Relaxation rate of a facilitated spin chain with additive rates

In equilibrium the sites of an infinite chain independently hold 0 or 1, with probabilities 1/4 and 3/4. Site i is redrawn at a rate equal to the number of the sets {i + 1}, {i − 1, i + 2}, {i − 1, i + 3} and {i + 2, i + 3} that hold only 1's. Bound the generator's gap Δ.

All bounds are rounded outwards (lower ones down, upper ones up). The percentage width comes from the printed bounds, as does the percentage after “at least”, which is rounded down.

Minus the generator is H = Σhᵢ, where hᵢ = g(1 − average over site i), and the rate g depends on the context, which is written with a dot for that site. A site with 111 on its right is always mobile, so that string can spread to free any site, and only constants are invariant.

On 2 free sites (in parentheses) between fixed ones, the slowest blocks of H are
0(00,01,10,11)011: [[3,−3,0,0], [−1,4,0,−3], [0,0,9,−9], [0,−1,−3,4]]/4, characteristic polynomial x(8x³ − 40x² + 53x − 18), eigenvalues 0, 0.527, 1.38, 3.09
0(00,01,10,11)100: [[3,−3,0,0], [−1,4,0,−3], [0,0,3,−3], [0,−1,−1,2]]/4, eigenvalues 0, 1/2, 1, 3/2
0(00,01,10,11)101 (and 1 more with this spectrum): [[3,−3,0,0], [−1,4,0,−3], [0,0,6,−6], [0,−1,−2,3]]/4, characteristic polynomial x(16x³ − 64x² + 75x − 24), eigenvalues 0, 0.523, 1.35, 2.13
0(01,11)000 (and 1 more with this spectrum): [[3,−3], [−1,1]]/4, eigenvalues 0, 1
0(01,10,11)001 (and 2 more with this spectrum): [[3,0,−3], [0,3,−3], [−1,−1,2]]/4, eigenvalues 0, 3/4, 5/4
1(00,01,10,11)100: [[6,−3,−3,0], [−1,7,0,−6], [−1,0,4,−3], [0,−2,−1,3]]/4, eigenvalues 0, 1, 3/2, 5/2

On 3 free sites, the slowest blocks of H are
0(000,001,010,011,100,101,110,111)011: [[3,−3,0,0,0,0,0,0], [−1,4,0,−3,0,0,0,0], [0,0,12,−9,0,0,−3,0], [0,−1,−3,7,0,0,0,−3], [0,0,0,0,6,−3,−3,0], [0,0,0,0,−1,7,0,−6], [0,0,−1,0,−1,0,11,−9], [0,0,0,−1,0,−2,−3,6]]/4, characteristic polynomial x(256x⁷ − 3584x⁶ + 20064x⁵ − 57952x⁴ + 92837x³ − 81762x² + 36000x − 5886), eigenvalues 0, 0.374, 0.917, 1.42, 1.58, …
0(001,011,101,111)000: [[3,−3,0,0], [−1,4,0,−3], [0,0,3,−3], [0,−1,−1,2]]/4, eigenvalues 0, 1/2, 1, 3/2
0(001,010,011,100,101,110,111)010: [[3,0,−3,0,0,0,0], [0,6,−3,0,0,−3,0], [−1,−1,5,0,0,0,−3], [0,0,0,3,0,−3,0], [0,0,0,0,6,0,−6], [0,−1,0,−1,0,5,−3], [0,0,−1,0,−2,−1,4]]/4, characteristic polynomial x(2x − 1)(2x − 3)(8x² − 20x + 9)(8x² − 28x + 21), eigenvalues 0, 1/2, (5 − √7)/4, (7 − √7)/4, 3/2, …

A short certificate, checked exactly, is M = 0.15{h₁,h₂} + 0.22{h₂,h₃} + 0.63{h₃,h₄} + 0.45{h₁,h₃} + 0.55{h₂,h₄} + {h₁,h₄} + ΣᵢΣ_P aᵢ(P) g(P) Pᵢ ≥ 0, where h = Σg(P) P, with one projector P for each context:
context | g | a₁, a₂, a₃, a₄ | g − Σa
0·011 | 1 | 0.52, 0.3, −0.52, 0.32 | 0.38
0·100 | 1 | 0.01, 0.05, 0.17, 0.39 | 0.38
0·101 | 1 | −0.4, 0.15, 0.44, 0.43 | 0.38
0·110 | 1 | 0.1, 0, 0.27, 0.25 | 0.38
0·111 | 2 | 0.5, 0.25, 0.7, 0.17 | 0.38
1·001 | 1 | 1, −0.7, 0.2, 0.12 | 0.38
1·010 | 1 | −0.06, 0.6, −0.4, 0.48 | 0.38
1·011 | 3 | 1, 1.2, −0.35, 0.77 | 0.38
1·100 | 1 | 0.01, 0.15, 0.25, 0.21 | 0.38
1·101 | 2 | 0.4, 0.4, 0.4, 0.42 | 0.38
1·110 | 2 | 0.05, 0.15, 0.45, 0.97 | 0.38
1·111 | 4 | 0.2, −0.1, 0.7, 2.82 | 0.38
The anticommutators have total weight 1 at each distance up to 3, as in H², and farther terms commute and have products ≥ 0. So the translates of M add up to at most H² − 0.38H, and Δ ≥ 0.38.

Upper bounds. A test function Σₓe^(ikx)uₓ gives Δ ≤ f/S, its Dirichlet form over its variance, per site. Below, [w] is 1 where the string w occurs and 0 elsewhere. For u = [000000] at k = 0, f sums probability × rate × |change|² over one direction of each move that contributes: 00000(1→0)011 27/262144 × 1/4 × 4; 00000(1→0)10 9/65536 × 1/4 × 1; 00000(1→0)110 27/262144 × 1/4 × 1; 00000(1→0)111 81/262144 × 1/2 × 1; 10000(1→0)011 81/262144 × 1/4 × 1. S is the Fourier sum of the covariances at all distances, and both come from unrounded values. The best few distinct bounds from each length of string, with k the best multiple of π/2 or π/3 for each u:
u | mean | covariance at distance 0, 1, … | k | S | f | Δ ≤
[0] | 1/4 | 3/16 | 0 | 3/16 | 117/256 | 39/16
[00] | 1/16 | 15/256, 3/256 | 0 | 21/256 | 315/2048 | 15/8
[01] | 3/16 | 39/256, −9/256 | π | 57/256 | 1125/2048 | 375/152
[000] | 1/64 | 63/4096, 15/4096, 3/4096 | 0 | 99/4096 | 261/8192 | 29/22
[100] | 3/64 | 183/4096, −9/4096, −9/4096 | π/2 | 201/4096 | 513/4096 | 171/67
[0000] | 1/256 | 255/65536, 63/65536, 15/65536, 3/65536 | 0 | 417/65536 | 207/32768 | 138/139
[00000] | 1/1024 | 0.000976, 0.000243, 0.0000601, 0.0000143, … | 0 | 1695/1048576 | 207/131072 | 552/565
[000000] | 1/4096 | 0.000244, 0.0000610, 0.0000152, 3.76×10⁻⁶, … | 0 | 6813/16777216 | 207/524288 | 736/757
Optimizing u on 2, 3, 7, 9 sites (2, 4, 64, 256 parameters, 0.5 s) gives Δ ≤ 1.80, 1.25, 0.703, 0.655 at k = 0.

Lower bounds. Let εₘ be the least nonzero level of m consecutive terms with the worst fixed boundary. Terms more than 3 apart commute, so their products are ≥ 0, and ‖h‖ ≤ 4. Squaring the block and adding its translates, as Knabe did, then gives Δ ≥ (mεₘ − 3² × 4)/(m − 3), which no length below makes positive. More flexibly, a semidefinite program makes Σᵢⱼhᵢhⱼ/(m − |i − j|) − γΣhᵢ/m + Y⊗1 − 1⊗Y ≥ 0 on the block, where Y acts on the excited states of m − 1 terms, within each class of strings that they connect. Over all translates Y cancels and only distant products are missing, so H² ≥ γH and Δ ≥ γ.
m | largest matrix | εₘ ≥ | that boundary | unknowns in Y | γ | seconds
4 | 16 | 0.3784 | 0…011 | 366 | 0.506 | 0.2
5 | 32 | 0.3685 | 0…011 | 1586 | 0.523 | 2
6 | 64 | 0.3643 | 0…011 | 6594 | 0.527 | 54
7 | 128 | 0.3628 | 0…011 | – | not run | 0.1
8 | 256 | 0.3622 | 0…011 | – | not run | 0.4

What mattered at m = 5. Each version of that inequality is limited by a worst block state (uncertified), whose products at distance 0, 1, … add up to about the best γ, in units of its energy. With Y = 0 it has 6, 5, 5, 62, 22% of its energy on successive terms, whereas Y forces equal shares.
version | % of its energy in the leading contexts | products by distance | γ
Y = 0 | 0·101: 61, 0·011: 26, 1·001: 6, 0·110: 4, the rest: 3 | 1.0230, −0.4505, −0.1310, −0.3889, 0.0054 | 0.0579
no products beyond distance 3 | 0·100: 33, 0·011: 28, 0·111: 15, 0·110: 13, the rest: 11 | 1.216, −0.134, −0.438, −0.130 | 0.514
full | 0·100: 41, 0·011: 25, 0·110: 14, 0·111: 11, the rest: 9 | 1.161, −0.143, −0.409, −0.089, 0.004 | 0.523

So 0.527 ≤ Δ ≤ 0.655, a width of 20% of the upper bound. The level ε₈ ≤ 0.3623, with <1, <1, 1, 2, 9, 10, 53, 25% of its energy on successive terms, lies at least 31% below Δ: the ends put it inside the bulk gap.